Two-sided bounds on the π ionization energies of methyl acrylate

Methyl acrylate, C₄H₆O₂, has the SMILES C=CC(=O)OC, whose order numbers its heavy atoms. Its heavy atoms are held planar, with these (x, y, z) in Å and their images under x → −x: C1 (0, 0.03, −2.51), C2 (0, −0.58, −1.32), C3 (0, 0.21, −0.06), O4 (0, 1.42, 0.02), O5 (0, −0.62, 1.01), C6 (0, 0.04, 2.29), H on C1 (0, 1.12, −2.57), H on C1 (0, −0.52, −3.44), H on C6 (0.89, 0.66, 2.40), H on C6 (0, −0.76, 3.03). The other hydrogens lie on the outer bisectors, with C–H = 1.09 Å. π means odd in x. Ĥ is the Coulomb Hamiltonian of 8 π electrons (38 more are frozen) in 7 orbitals: π₁² π₂² π₃² π₄² of Hartree–Fock (RHF) in cc-pVDZ, and the 3 virtual π combinations closest to the STO-3G space. Its rounded integrals define a finite-basis problem, not the continuum one. Energies are in eV, with totals counted from E(RHF) = −304.702 Eh. The Fock levels are π₁ −18.09 (39% on O5), π₂ −14.99 (26% on O4), π₃ −12.47 (49% on O5), π₄ −10.62 (47% on C2), π₅ 5.19 (37% on C1), π₆ 9.91 and π₇ 17.23 (52% on H). Percentages are uncertified weights of orbitals on atoms (all H together) and, below, of vectors in excitations i → a of the RHF determinant (only the largest are listed).

ψ is the lowest of 490 ¹A′ states (in Cs). Bound the vertical ionization energies I₁ ≤ I₂ ≤ …, counted within each symmetry, to ²A″ states of C₄H₆O₂⁺ in the same orbitals, with trial spaces of up to n + 1 holes and n particles (1h, 2h1p, …) and sharp floors under higher levels. Bounds are rounded outwards. Widths are taken from the printed bounds; other table entries, intermediate steps and diagnostics use unrounded values.

As exceptions, the intervals for I + ε and comparisons between bounds come from the printed numbers. In the tables, the Ritz value θ₁ is an upper bound, and so is rounded up.

A converged Temple bound fixes ψ's energy at −1.5176. Counted from there, Ritz values θ_j are upper bounds on I_j. Let W be the Gram matrix of their residuals, with W₁₁ = σ₁². Let β_m be level m + 1, rounded down after an untimed diagonalization and proved by a Cholesky factorization, so that I_(m+1) ≥ β_m. If θ_m < β_m, the eigenvalues of the m×m matrix θ_j δ_jk − W_jk/√((β_m − θ_j)(β_m − θ_k)) are lower bounds on I₁ to I_m (Lehmann; Temple for m = 1).

²A″ has 784 states, beginning with 90% π₄ hole, 85% π₃ hole, 81% π₂ hole and 53% π₁ hole, and β₁ = 11.72, β₂ = 14.49 and β₃ = 17.27. The bare π₄ hole has θ = 10.622 + 1.518, and 16% of its variance is from 2h1p terms; its largest part is 10% π₁ π₂ π₄ → π₇². At 3h2p, θ₁ = 10.869, θ₂ = 11.821, W₁₁ = 1.618, W₂₂ = 4.462 and |W₁₂| = 0.8795. Temple gives I₁ ≥ 10.869 − 1.618/(11.72 − 10.869) ≈ 8.96. For m = 2 the diagonal is 10.869 − 1.618/3.621 = 10.42 and 11.821 − 4.462/2.669 = 10.15, and the coupling 0.8795/√(3.621×2.669) = 0.283, so I₁ ≥ 9.97 and I₂ ≥ 10.60.
space | size | ms | θ₁ | σ₁ | I₁ ≥ (m = 1) | I₁ ≥ (m = 2) | I₁ ≥ (m = 3) | I₂ without β₁ | I₃ without β₂
1h | 4 | 2 | 12.14 | 5.64 | – | −86.63 | −31.25 | [−1.33, 13.99] | [6.04, 16.51]
2h1p | 52 | 1 | 11.77 | 5.40 | – | −8.52 | −2.15 | [5.61, 12.97] | [6.49, 15.63]
3h2p | 244 | 4 | 10.87 | 1.27 | 8.96 | 9.97 | 10.54 | [11.05, 11.83] | [13.08, 14.61]
4h3p | 540 | 16 | 10.85 | 0.846 | 10.02 | 10.64 | 10.73 | [11.40, 11.76] | [13.99, 14.52]
5h4p | 732 | 36 | 10.8363 | 0.116 | 10.8211 | 10.8325 | 10.8341 | [11.711, 11.724] | [14.467, 14.492]
6h5p | 780 | 46 | 10.8362 | 0.0326 | 10.8349 | 10.8358 | 10.8359 | [11.7196, 11.7227] | [14.4875, 14.4903]
At 4h3p, m = 3 is 6.9 times as tight as Temple.

The best bounds, including those from β, compare with Koopmans' theorem (ε is the Fock level, as rounded) as follows, for the distinct tabulated levels enclosed to within 2 eV:
state | largest part | I | width/I | Koopmans' −ε | I + ε
1 ²A″ | 90% π₄ hole | [10.8359, 10.8362] | 0.0028% | 10.62 | [0.2159, 0.2162]
2 ²A″ | 85% π₃ hole | [11.72, 11.7227] | 0.023% | 12.47 | [−0.7500, −0.7473]
3 ²A″ | 81% π₂ hole | [14.49, 14.4903] | 0.0021% | 14.99 | [−0.5000, −0.4997]